Forces and potentials from energy bounds for ¹Σg⁺, ³Σu⁺ and ¹Σu⁺ in two electrons on six charges 3/4 (line, R = 2.5 bohr)

Two electrons move in the continuum around fixed point charges: X(1), X(2), X(3), X(4), X(5) and X(6) lie on a line in that order, with spacing R, where R = 2.5. In atomic units Ĥ = h₁ + h₂ + 1/r₁₂, with h = −∇²/2 − (3/4)/r_X(1) − (3/4)/r_X(2) − (3/4)/r_X(3) − (3/4)/r_X(4) − (3/4)/r_X(5) − (3/4)/r_X(6). Energies omit the Coulomb energy among the centres, 5·(9/16)/2.5 + 4·(9/16)/5 + 3·(9/16)/7.5 + 2·(9/16)/10 + (9/16)/12.5 = 1.9575. The point group is D∞h, of whose rotations about the z axis only multiples of 45° are used to sort the states. In each of the sectors ¹Σg⁺ (totally symmetric), ³Σu⁺ (transforming like z) and ¹Σu⁺, the levels are E₀ ≤ E₁ ≤ …, with each multiplet counted once. What does an enclosure of E₀ prove about the exact state?

Bounds are rounded outwards (lower ones and ρ down, upper ones up), and the factor 2λ + 2c − s is rounded up. Relative widths come from the printed numbers.

Certified lower bounds on the levels of h include −1.3353 (1σg), −1.2235 (1σu), −1.0984 (2σg) and −0.9607 (2σu). Their sums bound the levels of Ĥ, as the repulsion is positive. Bazley's projection, 1/r₁₂ ≥ (Q r₁₂ Q)⁻¹ with Q spanned by the pairs of 32 orbitals, restores part of it:

sector | some low configurations without repulsion | Bazley's E₀ ≥ | Bazley's E₁ ≥
¹Σg⁺ | (1σg)² −2.6706, (1σu)² −2.4470, 1σg 2σg −2.4337 | −2.3697 | −2.1859
³Σu⁺ | 1σg 1σu −2.5588, 1σu 2σg −2.3219, 1σg 2σu −2.2960 | −2.3552 | −2.1319
¹Σu⁺ | 1σg 1σu −2.5588, 1σu 2σg −2.3219, 1σg 2σu −2.2960 | −2.2393 | −2.0451

A normalized ψ of K correlated Gaussians has λ = ⟨Ĥ⟩ and r = (Ĥ − λ)ψ. Even with half its kinetic energy, h is certified to stay above −1.94. So with T the electrons' kinetic energy and any s > 0, Ĥ + c ≥ (T + s)/2 for c = 3.88 + s/2. Given ρ ≤ E₁ and μ ≥ ⟨r|(Ĥ + c)⁻¹|r⟩, the weighted Temple inequality bounds λ − E₀ by ε = μ(ρ + c)/(ρ − λ). Where Bazley's bound on E₀ is closer, ε is the distance to that. The part χ of ψ orthogonal to the exact state lies above ρ and has ⟨χ|Ĥ − E₀|χ⟩ ≤ ε, so ‖χ‖² ≤ b = ε/(ρ − λ) and ⟨χ|T|χ⟩ ≤ τ = 2ε + (2λ + 2c − s)b. By hydrogen's inequality ⟨χ|1/r|χ⟩ ≤ ‖χ‖‖∇χ‖, its 1/r₁₂ is at most √(bτ), and its Σ1/r over both electrons twice that. For an operator A ≥ 0, √⟨A⟩ obeys the triangle inequality, so the exact mean lies between the two values (√⟨ψ|A|ψ⟩ ± √⟨χ|A|χ⟩)², once the larger is divided by 1 − b. Each step is rounded outwards, with μ covering the rounding of λ, and each ± has one more unit in its last digit for the rounding of the root before it.

¹Σg⁺ has ρ = −2.186, s = 0.5 and c = 4.13. Some smaller bases give:

K | λ | μ | ε | b | τ | √(T in ψ) ± √τ | exact T
32 | −2.3655 | 0.00278 | 0.0042 | 0.0234 | 0.0794 | 0.837 ± 0.283 | [0.30, 1.29]
64 | −2.36651 | 0.000445 | 0.00319 | 0.0177 | 0.0601 | 0.838 ± 0.247 | [0.34, 1.20]
128 | −2.366663 | 5.12×10⁻⁵ | 0.000551 | 0.00305 | 0.0104 | 0.838 ± 0.103 | [0.54, 0.89]

At K = 256 (120 s), λ = −2.3666806 and μ = 4.90×10⁻⁶. Rounding up, ε = 0.0000528, b = 0.0000528/0.1806806 = 0.000293, τ = 2·0.0000528 + 3.03·0.000293 = 0.000994 and √(bτ) = 0.000540.

A | mean in ψ | its root ± √(bound in χ) | exact mean | relative width
T | 0.70207 | 0.8379 ± 0.0317 | [0.64, 0.76] | 17%
1/r₁₂ | 0.20957 | 0.4578 ± 0.0234 | [0.188, 0.232] | 21%
Σ1/r_X(1) | 0.44615 | 0.6679 ± 0.0330 | [0.403, 0.492] | 20%
Σ1/r_X(2) | 0.82749 | 0.9097 ± 0.0330 | [0.76, 0.89] | 16%
Σ1/r_X(3) | 0.91191 | 0.9549 ± 0.0330 | [0.84, 0.98] | 15%

³Σu⁺ has ρ = −2.132, s = 0.5 and c = 4.13. Some smaller bases give:

K | λ | μ | ε | b | τ | √(T in ψ) ± √τ | exact T
32 | −2.3528 | 0.00212 | 0.0024 | 0.0109 | 0.0382 | 0.859 ± 0.197 | [0.43, 1.13]
64 | −2.35362 | 0.000312 | 0.00158 | 0.00713 | 0.0250 | 0.860 ± 0.160 | [0.49, 1.05]
128 | −2.353735 | 3.44×10⁻⁵ | 0.000310 | 0.00140 | 0.00491 | 0.8602 ± 0.0702 | [0.62, 0.87]

At K = 256 (100 s), λ = −2.3537466 and μ = 4.65×10⁻⁶. Rounding up, ε = 0.0000419, b = 0.0000419/0.2217466 = 0.000189, τ = 2·0.0000419 + 3.06·0.000189 = 0.000663 and √(bτ) = 0.000354.

A | mean in ψ | its root ± √(bound in χ) | exact mean | relative width
T | 0.74004 | 0.8603 ± 0.0259 | [0.696, 0.786] | 12%
1/r₁₂ | 0.18181 | 0.4264 ± 0.0190 | [0.165, 0.199] | 19%
Σ1/r_X(1) | 0.46667 | 0.6831 ± 0.0268 | [0.430, 0.505] | 16%
Σ1/r_X(2) | 0.85775 | 0.9261 ± 0.0268 | [0.808, 0.909] | 12%
Σ1/r_X(3) | 0.85931 | 0.9270 ± 0.0268 | [0.810, 0.910] | 12%

¹Σu⁺ has ρ = −2.046, s = 1 and c = 4.38. Some smaller bases give:

K | λ | μ | ε | b | τ | √(T in ψ) ± √τ | exact T
32 | −2.2339 | 0.00330 | 0.0054 | 0.0288 | 0.106 | 0.872 ± 0.327 | [0.2, 1.5]
64 | −2.23520 | 0.000541 | 0.00410 | 0.0217 | 0.0796 | 0.873 ± 0.284 | [0.3, 1.4]
128 | −2.235406 | 7.13×10⁻⁵ | 0.000879 | 0.00465 | 0.0171 | 0.873 ± 0.132 | [0.54, 1.02]

At K = 256 (120 s), λ = −2.2354307 and μ = 6.35×10⁻⁶. Rounding up, ε = 0.0000783, b = 0.0000783/0.1894307 = 0.000414, τ = 2·0.0000783 + 3.29·0.000414 = 0.00152 and √(bτ) = 0.000794.

A | mean in ψ | its root ± √(bound in χ) | exact mean | relative width
T | 0.76233 | 0.8731 ± 0.0391 | [0.69, 0.84] | 20%
1/r₁₂ | 0.22871 | 0.4782 ± 0.0283 | [0.202, 0.257] | 24%
Σ1/r_X(1) | 0.50164 | 0.7083 ± 0.0400 | [0.44, 0.57] | 26%
Σ1/r_X(2) | 0.73360 | 0.8565 ± 0.0400 | [0.66, 0.81] | 20%
Σ1/r_X(3) | 0.91574 | 0.9569 ± 0.0400 | [0.84, 1.00] | 17%

The total energy E is E₀ ∈ [λ − ε, λ] plus the centres' own 1.9575. The virial theorem gives the force on a uniform stretch, −R dE/dR = E + ⟨T⟩:

state | E | E + ⟨T⟩ | dE/dR | the frame tends to
¹Σg⁺ | [−0.4093, −0.4091] | [0.2307, 0.3509] | [−0.141, −0.092] | expand
³Σu⁺ | [−0.3963, −0.3962] | [0.2997, 0.3898] | [−0.156, −0.119] | expand
¹Σu⁺ | [−0.2781, −0.2779] | [0.4119, 0.5621] | [−0.225, −0.164] | expand

The exact means are ordered (with chains of overlapping ones in braces) as follows.
T: {¹Σg⁺, ¹Σu⁺, ³Σu⁺}
1/r₁₂: {³Σu⁺, ¹Σg⁺, ¹Σu⁺}, where ³Σu⁺ lies below ¹Σu⁺
Σ1/r_X(1): {¹Σg⁺, ³Σu⁺, ¹Σu⁺}
Σ1/r_X(2): {¹Σu⁺, ¹Σg⁺, ³Σu⁺}
Σ1/r_X(3): {³Σu⁺, ¹Σg⁺, ¹Σu⁺}